An image state outside a metal

The image charge is 1, and its plane lies β = 8 behind the wall, so v = 0.25/(z + 8). In atomic units H = −½ d²/dz² + V on the continuum z > 0, with a hard wall at 0 and V = −v. Enclose E, the third level.

Bounds are rounded outwards (lower ones down, upper ones up), and coefficients so as to lower each tangent and raise the parabola. Gaps and percentages come from the printed numbers.

Near 0, v ≈ 0.03125 − (1/256)z, and far out v ≈ 0.25/z − 2/z². Since V ≥ −0.25/z, the Coulomb level with two nodes, n = 3, gives E ≥ −0.25²/(2·3²) = −1/288. V is convex in 1/z, so it lies above its tangent at z = 49, −0.000616 − 0.1848/z. Hence E ≥ −0.000616 − 0.1848²/(2·3²) ≥ −0.002514. V is concave in z², so it lies below the parabola −0.002664 + 0.0000000505z² that touches at z = 130. Its frequency is ω = √0.000000101, so E ≤ −0.002664 + 5.5ω ≤ −0.000916.

Some values, each from the unrounded v:
z | z·v | V | tangent | parabola
3 | 0.0682 | −0.0227 | −0.0622 | −0.00266
9 | 0.132 | −0.0147 | −0.0211 | −0.00266
20 | 0.179 | −0.00893 | −0.00986 | −0.00264
50 | 0.216 | −0.00431 | −0.00431 | −0.00254
70 | 0.224 | −0.00321 | −0.00326 | −0.00242
90 | 0.230 | −0.00255 | −0.00267 | −0.00225
100 | 0.231 | −0.00231 | −0.00246 | −0.00216
200 | 0.240 | −0.00120 | −0.00154 | −6.44e-4
500 | 0.246 | −4.92e-4 | −9.86e-4 | 0.00996

Temple's E ≥ ⟨H⟩ − variance/(ρ − ⟨H⟩) needs a floor ρ under all but three levels. The tangent at z = 77, with n = 4, gives −0.000277 − 0.2052²/(2·4²) ≥ −0.001593. That is used as ρ.

Lehmann's and Ritz's bounds from z (1 + αz)exp(−αz), with a geometric sequence of α chosen afresh in each row. The moments (uncertified) are Ritz's, and the variance is that of the mixture with the highest Temple bound. Gaps are relative to the binding at the best upper bound.
functions | first α | ratio | ⟨z⟩ | ⟨v⟩ | variance | lower | upper | gap/binding | seconds, given the α
3 | 0.046 | 1.3 | 95.0 | 0.00311 | 5.2e-9 | −0.001927 | −0.001910 | 0.0089 | 0.02
4 | 0.04 | 1.2 | 90.9 | 0.00321 | 1.5e-9 | −0.0019185 | −0.0019139 | 0.0024 | 0.02
5 | 0.05 | 1.2 | 90.9 | 0.00325 | 4.8e-10 | −0.0019160 | −0.0019147 | 6.8e-4 | 0.02
7 | 0.03 | 1.2 | 90.5 | 0.00325 | 1.3e-11 | −0.001915063 | −0.001915021 | 2.2e-5 | 0.02
10 | 0.03 | 1.2 | 90.5 | 0.00325 | 1.6e-13 | −0.00191502252 | −0.00191502203 | 2.6e-7 | 0.03

So −0.00191502252 ≤ E ≤ −0.00191502203. Half of the variance comes from z < 70 with three functions, and from z < 12 with 10. Relative to the binding energy, the earlier lower bounds fall short of the best upper one by 81% (Coulomb) and 31% (tangent). The state is bound by about 52.1 meV, 4.8 nm above the wall on average.

Varying β:
β | tangent | parabola | lower | upper
2.8 | −0.003033 | −0.000986 | −0.0024834 | −0.0024833
5.6 | −0.002721 | −0.000948 | −0.0021176 | −0.0021175
8 | −0.002514 | −0.000916 | −0.0019151 | −0.0019150
11.2 | −0.002295 | −0.00088 | −0.0017203 | −0.0017202
22.4 | −0.001798 | −0.000778 | −0.0013254 | −0.0013253